Glauber dynamics of a lattice gas on the stack of kagome layers

Every site of the stack of kagome layers (each site has 4 in-plane bonds and 2 interlayer bonds) has a particle (●) or none (○). A configuration's weight has a factor 1/4 per in-plane bond with both ends occupied, 0 per interlayer bond with both ends occupied and 1/5 per particle. At rate 1 each site is redrawn given the rest. Bound the generator's least nonzero decay rate Δ, for all large periodic systems whose sides are multiples of 6 cells.

All bounds and ranges are rounded outwards (lower limits down, upper ones up). The percentage width comes from the printed bounds.

Dobrushin's bound. A one-site difference between two coupled copies heals at rate 1. It spreads to a neighbour no faster than its influence, the total variation by which it changes that neighbour's law. So Δ ≥ 1 − Σ influence. Throughout, outside neighbours are treated as independent, even if shared or adjacent, which only adds cases. A site's law, as one neighbour (the partner) changes, with one row for each value of its odds:
other neighbours | odds ●:○ without the partner | P(●) if the partner is ●, ○ | influence (decimals rounded up)
in-plane bond:
in-plane ●●●, interlayer ●● | 0:1 | 0, 0 | 0
in-plane ●●●, interlayer ○○ | 1:320 | 1/1281, 1/321 | 0.0024
in-plane ●●○, interlayer ○○ | 1:80 | 1/321, 1/81 | 80/8667
in-plane ●○○, interlayer ○○ | 1:20 | 1/81, 1/21 | 20/567
in-plane ○○○, interlayer ○○ | 1:5 | 1/21, 1/6 | 5/42
interlayer bond:
in-plane ●●●●, interlayer ● | 0:1 | 0, 0 | 0
in-plane ●●●●, interlayer ○ | 1:1280 | 0, 1/1281 | 1/1281
in-plane ●●●○, interlayer ○ | 1:320 | 0, 1/321 | 1/321
in-plane ●●○○, interlayer ○ | 1:80 | 0, 1/81 | 1/81
in-plane ●○○○, interlayer ○ | 1:20 | 0, 1/21 | 1/21
in-plane ○○○○, interlayer ○ | 1:5 | 0, 1/6 | 1/6
Here 1 − (4·5/42 + 2·1/6) gives Δ ≥ 4/21.

Pairs. Minus the generator is a sum H of projectors hₓ = 1 − (conditional average over site x), which commute unless adjacent, so H² ≥ H + Σ{h,h′} over bonds. Also {h,h′} ≥ −c(h + h′), with c the two sites' maximal correlation given the rest. The largest distinct values:
bond | their odds without each other | joint weights | c²
in-plane | 1:5, 1:5 | [[1,20], [20,100]] | 300²/(21·120·21·120) = 25/1764
interlayer | 1:5, 1:5 | [[0,1], [1,5]] | 1²/(1·6·1·6) = 1/36
So the largest c on each bond equals the largest influence, and this gains nothing on Dobrushin.

The coefficient of h may depend on the other sites, which h leaves alone. An exact check shows {h,h′} + ah + a′h′ ≥ 0 with these a, listed by the site's odds without its partner, for partner ●, ○ (a dash where h vanishes):
interlayer bond: 1:1280 → –, 0.27; 1:320 → –, 0.01; 1:80 → –, 0.02; 1:20 → –, 0.05; 1:5 → –, 0.17
in-plane bond: 1:320 → 0.04, 0.01; 1:80 → 0.24, 0.01; 1:20 → 0.34, 0.04; 1:5 → 0.53, 0.1
Over its bonds, a site's a add up to 2·0.27 + 4·0.04 = 0.7 amid in-plane ●●●●, interlayer ○○; 2·0.01 + 0.01 + 3·0.24 = 0.75 amid in-plane ●●●○, interlayer ○○; 2·0.02 + 2·0.01 + 2·0.34 = 0.74 amid in-plane ●●○○, interlayer ○○; 2·0.05 + 3·0.04 + 0.53 = 0.75 amid in-plane ●○○○, interlayer ○○; 2·0.17 + 4·0.1 = 0.74 amid in-plane ○○○○, interlayer ○○. The largest possible sum is 0.75, so Δ ≥ 0.25.

Clusters. A semidefinite program shares the products in H² among the bonds and the connected sets of k sites, so that each set's Σb{h,h′} + Σah is ≥ 0 for every boundary. Then Δ ≥ 1 − Σa, summed over the sets that contain a site.
k | shapes | boundary cases | Δ ≥ (each a constant) | Δ ≥ (each a depends on the neighbours) | unknowns in the latter | seconds
2 | 2 | 34 | 0.190 | 0.283 | 13 | 0.04
3 | 4 | 366 | 0.455 | 0.486 | 78 | 0.4
Without the positive products of non-neighbours, k = 3 gives 0.461.

Upper bound. Δ ≤ ⟨H²⟩/⟨H⟩ for any test function. Take Σεₓuₓ, with u = 1, 0 on ●, ○ and ε having phases in multiples of π/3 whose differences have mean cosine −1/2 on in-plane bonds and −1 on interlayer bonds (averaging over the pattern's symmetric images gives every such bond that mean). With dₓ = hₓuₓ, the ratio is 1 + 2Σ_bonds Re(ε*ε′)⟨dd′⟩/Σ_sites |ε|²⟨d²⟩. Each average lies between its extremes over all boundary conditions of a surrounding patch:
patch | ⟨d²⟩ | ⟨dd′⟩ in-plane | ⟨dd′⟩ interlayer | Δ ≤
12 sites (0.04 s) | 0.066 to 0.138 | 0.0046 to 0.0149 | 0.0067 to 0.0199 | 0.837
14 sites (0.06 s) | 0.066 to 0.137 | 0.0046 to 0.0148 | 0.0067 to 0.0196 | 0.836
20 sites (1 s) | 0.066 to 0.121 | 0.0046 to 0.0146 | 0.0067 to 0.0189 | 0.814
Per cell, the last is 1 + (−6·0.0046 − 6·0.0067)/(3·0.121). So 0.486 ≤ Δ ≤ 0.814, a width of 40% of the upper bound.